Moment hierarchy for the spin-1/2 anisotropic XY model on a modulated checkerboard lattice, J = (−0.2, 0.2, 1, 0.4), η = 0.5

Spins 1/2 with Pauli matrices X, Y, Z sit on an infinite checkerboard lattice with a periodic pattern of couplings. Its 2D cell has eight sites (A1 to A4, B1 to B4), and A4(1,0) is A4 shifted by (1,0) cells. Each cell's 24 bonds form four symmetry classes:
class 1, J₁ = −0.2: A1–A2, A1–A4(1,0), A2–A3(1,0), A3–A4 (making squares)
class 2, J₂ = 0.2: B1–B2, B1–B3(0,−1), B2–B4(0,−1), B3–B4 (making squares)
class 3, J₃ = 1: A1–B2, A1–B3, A2–B1, A2–B4(1,−1), A3–B2, A3–B3, A4–B1(−1,1), A4–B4 (making squares)
class 4, J₄ = 0.4: A1–B1, A1–B1(0,1), A2–B2, A2–B2(1,0), A3–B4, A3–B4(0,−1), A4–B3, A4–B3(−1,0) (making chains)
H = Σ J (XᵢXⱼ + η YᵢYⱼ) counts each bond once, with η = 0.5. Bound the ground-state energy per site, e.

Bounds and proved ranges are rounded outwards (lower ends down, upper ends up). Gaps and percentages come from the printed numbers.

Let x₁, x₂, x₃, x₄ be the means of ⟨XX⟩ over each class and y₁, y₂, y₃, y₄ those of ⟨YY⟩ over each class. Then e = −0.1 x₁ + 0.1 x₂ + x₃ + 0.4 x₄ − 0.05 y₁ + 0.05 y₂ + 0.5 y₃ + 0.2 y₄. Squares give a first bound. Products are symmetrized, so that anticommuting strings cancel, and a string outside H is bounded by ±1.
Call A1 site 0 and A2, A4(1,0), B2, B3, B1, B1(0,1) sites 1 to 6, with T₁ = X₀X₁+X₀X₂, T₂ = X₀X₃+X₀X₄, T₃ = X₀X₅+X₀X₆, T₄ = Y₀Y₁+Y₀Y₂, T₅ = Y₀Y₃+Y₀Y₄ and T₆ = Y₀Y₅+Y₀Y₆. For V = 4.51 − 0.18 T₁ + T₂ + 0.77 T₃ − 0.1 T₄ + 0.94 T₅ + 0.03 T₆,
  0 ≤ V² = 20.3401 − 1.6236 T₁ + 9.02 T₂ + 6.9454 T₃ − 0.902 T₄ + 8.4788 T₅ + 0.2706 T₆ + 0.0324 T₁² − 0.36 T₁T₂ − 0.2772 T₁T₃ + 0.036 T₁T₄ − 0.3384 T₁T₅ − 0.0108 T₁T₆ + T₂² + 1.54 T₂T₃ − 0.2 T₂T₄ + 1.88 T₂T₅ + 0.06 T₂T₆ + 0.5929 T₃² − 0.154 T₃T₄ + 1.4476 T₃T₅ + 0.0462 T₃T₆ + 0.01 T₄² − 0.188 T₄T₅ − 0.006 T₄T₆ + 0.8836 T₅² + 0.0564 T₅T₆ + 0.0009 T₆².
On average T₁ = 2x₁, T₂ = 2x₃, T₃ = 2x₄, T₄ = 2y₁, T₅ = 2y₃, T₆ = 2y₄, T₁² ≤ 4, T₁T₂ ≥ −2 + 2x₄, T₁T₃ ≥ −2 + 2x₃, T₁T₄ ≤ 2, T₁T₅ = 0, T₁T₆ = 0, T₂² ≤ 4, T₂T₃ ≤ 2 + 2x₂, T₂T₄ = 0, T₂T₅ ≤ 2, T₂T₆ = 0, T₃² ≤ 4, T₃T₄ = 0, T₃T₅ = 0, T₃T₆ ≤ 2, T₄² ≤ 4, T₄T₅ ≥ −2 + 2y₄, T₄T₆ ≥ −2 + 2y₃, T₅² ≤ 4, T₅T₆ ≤ 2 + 2y₂ and T₆² ≤ 4, so −3.2472 x₁ + 3.08 x₂ + 17.4856 x₃ + 13.1708 x₄ − 1.804 y₁ + 0.1128 y₂ + 16.9456 y₃ + 0.1652 y₄ ≥ −39.1989.
Call B1 site 0 and B2, B3(0,−1), A2, A4(1,−1), A1, A1(0,−1) sites 1 to 6, with T₁ = X₀X₁+X₀X₂, T₂ = X₀X₃+X₀X₄, T₃ = X₀X₅+X₀X₆, T₄ = Y₀Y₁+Y₀Y₂, T₅ = Y₀Y₃+Y₀Y₄ and T₆ = Y₀Y₅+Y₀Y₆. For V = 2.18 + T₂ + 0.09 T₄ + 0.4 T₆,
  0 ≤ V² = 4.7524 + 4.36 T₂ + 0.3924 T₄ + 1.744 T₆ + T₂² + 0.18 T₂T₄ + 0.8 T₂T₆ + 0.0081 T₄² + 0.072 T₄T₆ + 0.16 T₆².
On average T₂ = 2x₃, T₄ = 2y₂, T₆ = 2y₄, T₂² ≤ 4, T₂T₄ = 0, T₂T₆ = 0, T₄² ≤ 4, T₄T₆ ≤ 2 + 2y₃ and T₆² ≤ 4, so 8.72 x₃ + 0.7848 y₂ + 0.144 y₃ + 3.488 y₄ ≥ −9.5688.
Multiplying by 0.02903 and 0.05596 and adding gives e ≥ −1.67342 + R, with the remainder R = −0.00574 x₁ + 0.01059 x₂ + 0.00443 x₃ + 0.01766 x₄ + 0.00238 y₁ + 0.00281 y₂ + 0.00002 y₃ + 0.00002 y₄ (rounded away from zero). Since x₁ ≤ 1, x₂ ≥ −1, x₃ ≥ −1, x₄ ≥ −1, y₁ ≥ −1, y₂ ≥ −1, y₃ ≥ −1 and y₄ ≥ −1, R ≥ −0.04365. So e ≥ −1.7171.

Any state bounds e from above. These repeat a unit along the given cell vectors, perhaps with commuting or disjoint gates on top, so that interval arithmetic can evaluate them on the infinite lattice.
optimized unit | repeated by | e ≤
eight unentangled spins | (1,0) (0,1) | −1.4 + 10⁻⁶
eight spins with 24 commuting gates exp(−iθSᶻSᶻ), one a bond, in local axes | (1,0) (0,1) | −1.4392
one 16-site cluster | (1,1) (1,−1) | −1.4385
one 16-site cluster joined by four 4-site gates | (1,1) (1,−1) | −1.4408

The matrix ⟨P†Q⟩ over any list of operators is positive semidefinite in every state. A ground state averaged over symmetries keeps its energy, so entries can be equated under translations and 8 point operations, and many vanish or coincide by spin symmetries and time reversal. Optimizing over the remaining entries, or moments, is a semidefinite program, whose dual certificate is verified in interval arithmetic. Lists are centred on A1 and B1, with 1 included, and reach is the sum of an operator's sites' distances from the centre, in bonds. For example, with A1, A2, B2, B1 as sites 0 to 3, the matrix's real part includes
P \ Q | X₀ | X₁ | X₂ | iZ₀Y₂ | iZ₀Y₃
X₀ | 1 | x₁ | x₃ | y₃ | y₄
X₁ | x₁ | 1 | x₄ | 0 | 0
X₂ | x₃ | x₄ | 1 | −⟨Z₀Z₂⟩ | 0
iZ₀Y₂ | y₃ | 0 | −⟨Z₀Z₂⟩ | 1 | y₂
iZ₀Y₃ | y₄ | 0 | 0 | y₂ | 1

rung | operators added (how many at each centre) | moments | e ≥ | relative gap to −1.4408 | seconds
1 | X, Y, Z to reach 1 (21+21); H's own bond strings to reach 1 (12+12) | 48 | −1.4775 | 2.5% | <0.1
2 | X, Y, Z to reach 4 (237+237); H's own bond strings to reach 2 (24+24) | 654 | −1.4775 | 2.5% | 0.4
3 | other Pauli strings on bonds to reach 2 (84+84) | 1143 | −1.4488 | 0.56% | 1
4 | X, Y, Z to reach 7 (669+669); other Pauli strings on bonds to reach 3 (210+210) | 3849 | −1.4482 | 0.51% | 26

Starting from rung 3's −1.4488, each group of operators is either dropped or extended by one shell, and the extensions' gains were used to choose rung 4:
operators | e ≥ if dropped | next reach (how many) | moments | e ≥ if extended
X, Y, Z | −1.4692 | 5 (357+357) | 1413 | −1.4485
H's own bond strings | −1.4488 | 3 (60+60) | 1818 | −1.4488
other Pauli strings on bonds | −1.4775 | 3 (210+210) | 2877 | −1.4485
Dropping other Pauli strings on bonds costs most, 0.0287 or 359% of that rung's gap.

Rung 4 raises the −1.7171 worked out above to −1.4482, with a separate certificate that isn't printed. So −1.4482 ≤ e ≤ −1.4408, which is 0.0408 to 0.0482 below the unentangled state's −1.4. Diagonalizing 16 sites with periods (1,1) (1,−1) gives an uncertified −1.4415. Minimizing and maximizing a mean under rung 3 and e ≤ −1.4408 bounds it too.
symmetry-averaged mean | rung 4, uncertified | best trial state | proved range
x₁ | 0.939 | 0.953 | 0.870 to 0.980
x₂ | 0.934 | 0.953 | 0.853 to 0.980
x₃ | −0.972 | −0.975 | not run
x₄ | −0.940 | −0.955 | not run
y₁ | 0.038 | 0.025 | not run
y₂ | −0.003 | −0.004 | not run
y₃ | −0.174 | −0.148 | not run
y₄ | −0.054 | −0.043 | −0.124 to 0.012
XX on A1–A3 (2 steps) | 0.949 | not run | 0.887 to 0.984
XX on A1–A3(1,0) (2 steps) | 0.932 | not run | 0.837 to 0.980
XX on A1–A1(1,0) (3 steps) | 0.929 | not run | 0.834 to 0.979
XX on A1–A4(0,−1) (3 steps) | 0.929 | not run | not run
XX on A1–A1(1,1) (4 steps) | 0.926 | not run | not run

At other values of η, rung 3 and a state with commuting gates, its repeating unit and angles chosen afresh for each row, give these bounds, beside some of the rung's uncertified means:
η | e ≥ | e ≤ | relative gap | y₁ | y₂ | y₃ | y₄ | XX on A1–A3
−0.1 | −1.4019 | −1.4015 | 0.029% | −0.003 | 0.01 | 0.03 | 0.01 | 1.00
0.1 | −1.4019 | −1.4015 | 0.029% | 0.004 | −0.004 | −0.03 | −0.01 | 1.00
0.3 | −1.4172 | −1.4142 | 0.21% | 0.02 | −0.01 | −0.10 | −0.03 | 0.98
0.7 | −1.4993 | −1.4760 | 1.6% | 0.07 | 0.02 | −0.27 | −0.09 | 0.89
0.9 | −1.5763 | −1.5235 | 3.5% | 0.18 | 0.11 | −0.41 | −0.19 | 0.76
1.3 | −1.9789 | −1.9386 | 2.1% | 0.83 | 0.82 | −0.91 | −0.83 | 0.15